Two biased qubits with antisymmetric exchange, and one mode with anisotropic coupling

With Pauli matrices X, Y, Z and an untruncated oscillator a, in units of a's quantum,
H = 0.5(X₁ + X₂) + Z₁ + 2Z₂ − 0.5(X₁Z₂ − Z₁X₂) + a†a + [(0.4(X₁ + X₂) + 0.2i(Y₁ + Y₂))a† + h.c.].
Bound the ground energy E from below, by sums of squares and by constraints on the ground state's moments.

Bounds are rounded outwards (lower ones down, upper ones up). Gaps and percentages come from the printed numbers.

H is real. A Ritz state with up to 8 quanta gives E ≤ −3.68706686, which is S ≈ 0.249 below the uncoupled level at −3.438. Dropping the square A†A with A = 0.4(X₁ + X₂) + 0.2i(Y₁ + Y₂) + a leaves −0.4 + 0.5(X₁ + X₂) + 1.16Z₁ + 2.16Z₂ − 0.32X₁X₂ − 0.5(X₁Z₂ − Z₁X₂) − 0.08Y₁Y₂, so E ≥ −4.1444, a gap of 1.8 S.

Any other squares A†A may be dropped too, if what remains acts on the qubits alone. Letting A combine a, a† and qubit operators of the same symmetry gives −3.6922, closing 99% of that gap. Further terms in A, the best pair first, with the runners-up in brackets:
Z₁a and Z₁a†: −3.68753, 99.9% closed (in their place, the pair with X₁X₂a would reach about −3.68756 and that with X₂a −3.68772).

Pruned and rounded, such a certificate is H = R + Σ Qᵢⱼvᵢ†vⱼ, with Q positive semidefinite and given by its lower triangle:
v = (X₁, iY₁, Z₁, X₂, iY₂, a, a†),
Q = [0.182; −0.141, 0.32; −0.06, 0.224, 0.171; 0.257, −0.424, −0.275, 0.607; −0.231, 0.453, 0.308, −0.621, 0.653; 0.317, 0.023, 0.123, 0.161, −0.053, 0.9; 0.083, −0.177, −0.123, 0.239, −0.253, 0, 0.1].
Expanding reproduces H's terms with oscillators, here up to adjoints:
X₁a: 0.317 + 0.083 = 0.4
iY₁a: −0.023 − 0.177 = −0.2
X₂a: 0.161 + 0.239 = 0.4
iY₂a: 0.053 − 0.253 = −0.2
a†a: 0.9 + 0.1 = 1
Z₁a: 0.123 − 0.123 = 0
What remains is R = −2.033 + 0.052X₁ + 0.718Z₁ + 0.5X₂ + 0.758Z₂ − 0.514X₁X₂ − 0.5X₁Z₂ − 0.906Y₁Y₂ + 1.05Z₁X₂, whose lowest eigenvalue gives E ≥ −3.708. This short version closes 95% of the first gap.

Allowing every A that is linear in the oscillator is the same as minimizing ⟨H⟩ over moments of degree 2 with all ⟨A†A⟩ ≥ 0, and gives −3.68706693. An eigenstate also has ⟨[H, O]⟩ = 0.
A ground state has ⟨O†[H, O]⟩ ≥ 0 as well, since O cannot lower its energy. One case limits the fourth moment:
O = a²: ⟨0.8(X₁a†²a + X₂a†²a) + 0.4i(Y₁a†²a + Y₂a†²a) + 2a†²a²⟩ ≤ 0.

In the table O runs over the products whose commutator fits the degree, and ⟨Oᵢ†[H, Oⱼ]⟩ is a positive matrix.
constraints | moments | lower bound | gap/S | time
degree 2: squares | 51 | −3.68706693 | 2.8e-7 | 20 ms
and [H, O] | 51 | −3.68706687* | 4.0e-8 | 20 ms
and O†[H, O] | 51 | −3.68706687* | 4.0e-8 | 50 ms
degree 4: squares alone | 125 | −3.68706693 | 2.8e-7 | 50 ms
and O†[H, O] for O = a² | 125 | −3.68706688 | 8.0e-8 | 50 ms
and [H, O] | 125 | −3.68706687* | 4.0e-8 | 70 ms
and O†[H, O] | 125 | −3.68706687* | 4.0e-8 | 0.2 s
*Proved, but the solver was too inaccurate to tell whether these constraints give more.
Squares of degree 4 alone gain nothing, as their quartic terms cannot cancel. The solver's residuals are bounded with the ground state's ‖aᵏψ‖ ≤ 1.2ᵏ, which follows from taking those powers for O. Maximizing ⟨H⟩ under the last row's constraints gives E ≤ −3.6870668 with no trial state.

With ⟨H⟩ held below the Ritz bound, the sixth row encloses these moments of the equal mixture of ground states:
moment | first row's optimum (uncertified) | proved
⟨X₁⟩ | −0.777 | [−0.7766, −0.7765]
⟨Z₁⟩ | −0.572 | [−0.5720, −0.5719]
⟨X₂⟩ | −0.179 | [−0.1788, −0.1787]
⟨Z₂⟩ | −0.953 | [−0.9534, −0.9533]
⟨X₁Z₂⟩ | 0.737 | [0.7368, 0.7369]
⟨Z₁X₂⟩ | 0.001 | [0.0009, 0.0010]
⟨X₁a⟩ | −0.381 | [−0.3806, −0.3805]
⟨iY₁a⟩ | 0.110 | [0.1095, 0.1096]
⟨X₂a⟩ | −0.187 | [−0.1873, −0.1872]